A bound from hypervirial identities for a quadratic-plus-quartic potential on the line

(a) A particle on the line has H = −d²/dx² + V with V = x⁴/4 + x²/4 (ħ²/2m = 1). E₀ is its lowest energy. Bound E₀ from below using only the relations between the moments of an eigenstate.
(b) As in (a), with V = x⁴/4 + x²/2.
(c) As in (a), with V = x⁴/4 + 4x².

Bounds are rounded outwards (lower ones down, upper ones up). Gaps and percentages come from the rounded numbers as printed.

(a) The ground state has no node, so work among even states. By symmetry all formulas are written for x > 0.

In an eigenstate the commutator of H with xⁿ⁺¹ d/dx averages to zero. Eliminating ψ′² by the equation of motion leaves E⟨xⁿ⟩ = ⟨xⁿV + xⁿ⁺¹V′/(2n + 2)⟩ − (n(n − 1)/4)⟨xⁿ⁻²⟩. A combination of these reads E⟨w⟩ = ⟨wU⟩, and if its weight w(x) is positive then E ≥ inf U.

Here
  n = 0: E = ⟨3x⁴/4 + x²/2⟩
  n = 2: E⟨x²⟩ = ⟨5x⁶/12 + x⁴/3 − 1/2⟩
  n = 4: E⟨x⁴⟩ = ⟨7x⁸/20 + 3x⁶/10 − 3x²⟩
The weight w = x⁴ − 7x²/2 + 13/4 = (x² − 7/4)² + 3/16 gives wU = 7x⁸/20 − 139x⁶/120 + 61x⁴/48 − 11x²/8 + 7/4, and
  (4x⁴ − 14x² + 13)(U − 21/40) = 7x⁸/5 − 139x⁶/30 + 179x⁴/60 + 37x²/20 + 7/40 = x²(x² − 11/6)²(7x²/5 + 1/2) + x⁴/9 + 61x²/360 + 7/40 ≥ 0
so E₀ ≥ 21/40 = 0.525.

Upper bound. The mean energy of any trial state is at least E₀. The state ψ = e^(−ax²/2) has ⟨xⁿ⁺²⟩/⟨xⁿ⟩ = (n + 1)/(2a), and kinetic energy a/2. So ⟨H⟩ = a/2 + 3/(16a²) + 1/(8a), which has a minimum near a = 1.00, and a = 1 gives E₀ ≤ 1/2 + 3/16 + 1/8 = 13/16 < 0.813.

So 0.525 ≤ E₀ ≤ 0.813, a gap of 36% of the zero-point energy. Numerically (uncertified) E₀ ≈ 0.8038. On the same scale the lower bound misses it by 35%, and the upper by 1.1%.

(b) Here
  n = 0: E = ⟨3x⁴/4 + x²⟩
  n = 2: E⟨x²⟩ = ⟨5x⁶/12 + 2x⁴/3 − 1/2⟩
  n = 4: E⟨x⁴⟩ = ⟨7x⁸/20 + 3x⁶/5 − 3x²⟩
The weight w = x⁴ − 3x² + 8/3 = (x² − 3/2)² + 5/12 gives wU = 7x⁸/20 − 13x⁶/20 − x²/3 + 3/2, and
  (3x⁴ − 9x² + 8)(U − 9/16) = 21x⁸/20 − 39x⁶/20 − 27x⁴/16 + 65x²/16 = (21/20)x⁴(x² − 2)² + (9/4)x²(x² − 157/120)² + 1351x²/6400 ≥ 0
so E₀ ≥ 9/16 > 0.562.

Upper bound. The state ψ = e^(−ax²/2) has ⟨xⁿ⁺²⟩/⟨xⁿ⟩ = (n + 1)/(2a), and kinetic energy a/2. So ⟨H⟩ = a/2 + 3/(16a²) + 1/(4a), which has a minimum near a = 1.09, and a = 7/6 gives E₀ ≤ 7/12 + 27/196 + 3/14 = 275/294 < 0.936.

So 0.562 ≤ E₀ ≤ 0.936, a gap of 40% of the zero-point energy. Numerically (uncertified) E₀ ≈ 0.9263. On the same scale the lower bound misses it by 39%, and the upper by 1.0%.

(c) Here
  n = 0: E = ⟨3x⁴/4 + 8x²⟩
  n = 2: E⟨x²⟩ = ⟨5x⁶/12 + 16x⁴/3 − 1/2⟩
  n = 4: E⟨x⁴⟩ = ⟨7x⁸/20 + 24x⁶/5 − 3x²⟩
The weight w = x⁴ − x² + 1/2 = (x² − 1/2)² + 1/4 gives wU = 7x⁸/20 + 263x⁶/60 − 119x⁴/24 + x² + 1/2, and
  (2x⁴ − 2x² + 1)(U − 1) = 7x⁸/10 + 263x⁶/30 − 143x⁴/12 + 4x² = x²(x² − 1/2)²(7x²/10 + 22/15) + 8x²(x² − 2/3)² + x⁴/24 + 7x²/90 ≥ 0
so E₀ ≥ 1.

Upper bound. The state ψ = e^(−ax²/2) has ⟨xⁿ⁺²⟩/⟨xⁿ⟩ = (n + 1)/(2a), and kinetic energy a/2. So ⟨H⟩ = a/2 + 3/(16a²) + 2/a, which has a minimum near a = 2.09, and a = 2 gives E₀ ≤ 1 + 3/64 + 1 < 2.047.

So 1.000 ≤ E₀ ≤ 2.047, a gap of 51% of the zero-point energy. Numerically (uncertified) E₀ ≈ 2.0446. On the same scale the lower bound misses it by 51%, and the upper by 0.12%.